Delsarte–Yudin bounds for 59 particles on the sphere S² with the Riesz repulsion 1/r^(3/2)

N = 59 classical particles lie on the unit sphere in ℝ³, and r is the chord between two. The energy E sums 1/r^(3/2) over all 1711 pairs, and E₀ is its minimum.

Bounds are rounded outwards (lower ones down, upper ones up). Gaps come from the printed bounds.

With t = x·y = 1 − r²/2, a pair has f(t) = 1/(2 − 2t)^(3/4). The zonal polynomials of S² are P₁ = t, P₂ = (3t² − 1)/2, P₃ = (5t³ − 3t)/2, P₄ = (35t⁴ − 30t² + 3)/8, P₅ = (63t⁵ − 70t³ + 15t)/8, P₆ = (231t⁶ − 315t⁴ + 105t² − 5)/16, P₇ = (429t⁷ − 693t⁵ + 315t³ − 35t)/16, … By the addition theorem, each structure factor S_k = 1 + (2/59) Σ_pairs P_k(t) is a sum of squares. For h = Σ c_k P_k,
E = 1740.5 c₀ − 29.5 h(1) + Σ_pairs (f − h) + 29.5 Σ_(k≥1) c_k S_k,
so E₀ ≥ 1740.5 c₀ − 29.5 h(1) if h ≤ f and c₁, c₂, … ≥ 0.

Where should h touch f? The uniform moments are ⟨t^j⟩ = 0, 1/3, 0, 1/5, 0, 1/7, 0, 1/9, 0, … If S₁ to S_m vanished, a particle's 58 partners would have Σ t^j = 59⟨t^j⟩ − 1 = −1, 56/3, −1, 54/5, −1, 52/7, −1, 50/9, −1, … up to j = m. Rule m, the Gauss or Radau quadrature for these sums, puts w partners at each root t of a polynomial. As f's derivatives are nonnegative, its Hermite interpolant there is an h ≤ f. Each has c_k ≥ 0, and proves E₀ ≥ 29.5 Σ w f. The last column is the rule's own 1 + Σ w P_(m+1)(t), which no real configuration can make negative. The table skips some m, and its entries are calculated from the unrounded t and w.
m | polynomial | t (w) | f(t) | lower bound | S_(m+1)
1 | 58t + 1 | −0.017 (58) | 0.5870 | 1004 | −28
2 | (t + 1)(171t − 53) | −1 (14.49), 0.310 (43.51) | 0.3536, 0.7853 | 1159 | −30
3 | 165t² + 6t − 53 | −0.585 (28.95), 0.549 (29.05) | 0.4209, 1.080 | 1285 | −21
4 | (t + 1)(265t² − 94t − 53) | −1 (6.43), −0.304 (29.65), 0.658 (21.92) | 0.3536, 0.4873, 1.331 | 1353 | −22
6 | (t + 1)(1645t³ − 585t² − 705t + 117) | −1 (3.6), −0.585 (18.96), 0.155 (22.42), 0.786 (13.02) | 0.3536, 0.4209, 0.6745, 1.889 | 1444.2 | −17
7 | 1505t⁴ + 140t³ − 1230t² − 60t + 117 | −0.865 (10), −0.357 (18.76), 0.307 (18.81), 0.821 (10.43) | 0.3726, 0.4730, 0.7830, 2.161 | 1470.9 | −14
10 | (t + 1)(6699t⁵ − 1785t⁴ − 6090t³ + 1190t² + 1015t − 85) | −1 (1.57), −0.811 (9.04), −0.416 (13.75), 0.079 (14.82), 0.545 (12.09), 0.869 (6.74) | 0.3536, 0.3809, 0.4581, 0.6327, 1.074, 2.726 | 1504.92 | −9.5
12 | (t + 1)(7293t⁶ − 594t⁵ − 8415t⁴ + 540t³ + 2295t² − 90t − 85) | −1 (1.09), −0.867 (6.43), −0.578 (10.32), −0.189 (12.31), 0.231 (12.09), 0.607 (9.8), 0.878 (5.95) | 0.3536, 0.3723, 0.4222, 0.5222, 0.7240, 1.198, 2.875 | 1509.84 | −2.6
13 | degree 7 | −0.963 (2.81), −0.803 (6.61), −0.521 (9.85), −0.152 (11.67), 0.248 (11.59), 0.612 (9.56), 0.878 (5.9) | 0.3585, 0.3821, 0.4341, 0.5349, 0.7366, 1.210, 2.885 | 1510.07 | 6.7
At m = 14, the rule has a root outside (−1, 1). Rule 13 has S₁₅ = 12, S₁₆ = −6.1, S₁₇ = −2.0, S₁₈ = 1.6, S₁₉ = −1.0.

For an explicit h of degree 6, round the nodes to −1, −0.6, −0.6, 0.2, 0.2, 0.8, 0.8 (doubled where h is tangent). Calculated unrounded and shown to 4 decimals, f's divided differences are
order 0: 0.3536, 0.418, 0.418, 0.7029, 0.7029, 1.9882, 1.9882
order 1: 0.161, 0.1959, 0.3562, 0.659, 2.1421, 7.4557
order 2: 0.0872, 0.2004, 0.3785, 2.4718, 8.856
order 3: 0.0943, 0.2227, 1.4952, 10.6402
order 4: 0.107, 0.909, 6.5322
order 5: 0.4455, 4.0166
order 6: 1.9839
h = 0.3536 + 0.161(t + 1) + 0.0872(t + 1)(t + 0.6) + 0.0943(t + 1)(t + 0.6)² + 0.107(t + 1)(t + 0.6)²(t − 0.2) + 0.4455(t + 1)(t + 0.6)²(t − 0.2)² + 1.9839(t + 1)(t + 0.6)²(t − 0.2)²(t − 0.8)
= 0.5767 + 0.5745t + 0.4535t² − 0.8628t³ − 0.5194t⁴ + 2.4294t⁵ + 1.9839t⁶
= 0.9074 + 1.098 P₁ + 0.9502 P₂ + 0.7346 P₃ + 0.4996 P₄ + 0.3085 P₅ + 0.1374 P₆.
Here f − h = (t + 1)(t + 0.6)²(t − 0.2)²(t − 0.8)² f⁽⁷⁾(ξ)/5040 ≥ 0, h(1) = 4.636 and E₀ ≥ 1442.

Rule 13 violates S₁₆ ≥ 0. Linear programs go further, with h ≤ f proved in interval arithmetic.
degree | k > 13 held at S_k ≈ 0 | nearest shells t (w) with w ≥ 0.01, uncertified | lower bound | next S_k ≤ −0.002 (k ≤ 36) | seconds
16 | 16 | 0.252 (11.47), 0.613 (9.53), 0.878 (5.9) | 1510.09 | S₁₇ = −8.2 | 0.07
17 | 16, 17 | 0.262 (10.93), 0.615 (9.43), 0.878 (5.88) | 1510.14 | S₁₈ = −7.1 | 0.07
18 | 16, 17, 18 | 0.29 (8.96), 0.617 (9.24), 0.879 (5.87) | 1510.20 | S₁₉ = −6.6 | 0.08
19 | 16, 17, 18, 19 | 0.363 (4.77), 0.622 (8.85), 0.879 (5.84) | 1510.27 | S₂₀ = −5.4 | 0.1
36 | 16, 17, 18, 19, 20, 21, 22, 23, 27, 31, 32, 33, 34, 35, 36 | 0.553 (5.18), 0.653 (5.07), 0.879 (5.77) | 1510.42 | – | 0.2

The best of 1000 numerical descents has, numerically, the point group C2, 30 kinds of site and the Delaunay coordinations 5 (×14), 6 (×43), 7 (×2), with t from −1 to 0.897. Its verified energy gives 1510.42 ≤ E₀ ≤ 1511.96. Random positions average 2419.7, so the correlation energy (the amount that the upper bound saves) is 907.7. Relative to the correlation energy, the gap is 56% at degree 1, 39% at 2, 25% at 3, 18% at 4, 7.5% at 6, 4.5% at 7, 0.78% at 10, 0.23% at 12, 0.21% at 13, 0.21% at 16, 0.20% at 17, 0.19% at 18, 0.19% at 19 and 0.17% at 36.

Of the remaining gap of 1.54, Σ (f − h) supplies 36.3% (all shares are uncertified, and from unrounded values). Here the trial's pairs are assigned to the relaxed optimum's nearest shell in t, for the first 7 of 15:
r | partners, relaxed | partners, trial | share of gap
0.491 | 5.77 | 5.93 | 34.4%
0.833 | 5.07 | 4.71 | 1.5%
0.945 | 5.18 | 5.46 | 0.1%
1.147 | 0.52 | 1.97 | under 0.1%
1.225 | 8.20 | 5.93 | under 0.1%
1.332 | 3.71 | 4.81 | under 0.1%
1.479 | 2.04 | 2.78 | under 0.1%
The S_k supply 63.7%, with 23.8% from those that the next table leaves out. Forbidding P_k at degree 36 adds the last column to the relative gap. A 0 means zero within the solvers' tolerance.
k | c_k | relaxed S_k | trial S_k | share of gap | loss
1 | 1.33 | 0 | 3.9×10⁻⁹ | under 0.1% | 89%
2 | 1.30 | 0 | 2.2×10⁻⁵ | 0.1% | 50%
9 | 0.180 | 0 | 0.017 | 6.0% | 2.0%
11 | 0.0517 | 0 | 0.024 | 2.4% | 0.51%
12 | 0.0209 | 0 | 0.25 | 10.2% | 0.13%
13 | 0.00534 | 0 | 1.9 | 19.6% | 0.0084%
14 | 0 | 11 | 7.0 | 0% | 0
15 | 0 | 1.3 | 1.8 | 0% | 0
16 | 0.00212 | 0 | 0.40 | 1.6% | 0.019%

No slack term can exceed the gap, so a ground state has every r ≥ 0.26 (by interval bounds on the last f − h; the trial's least is 0.453) and S₁ ≤ 1.54/(29.5c₁) ≤ 0.040, or |Σx| ≤ 1.6.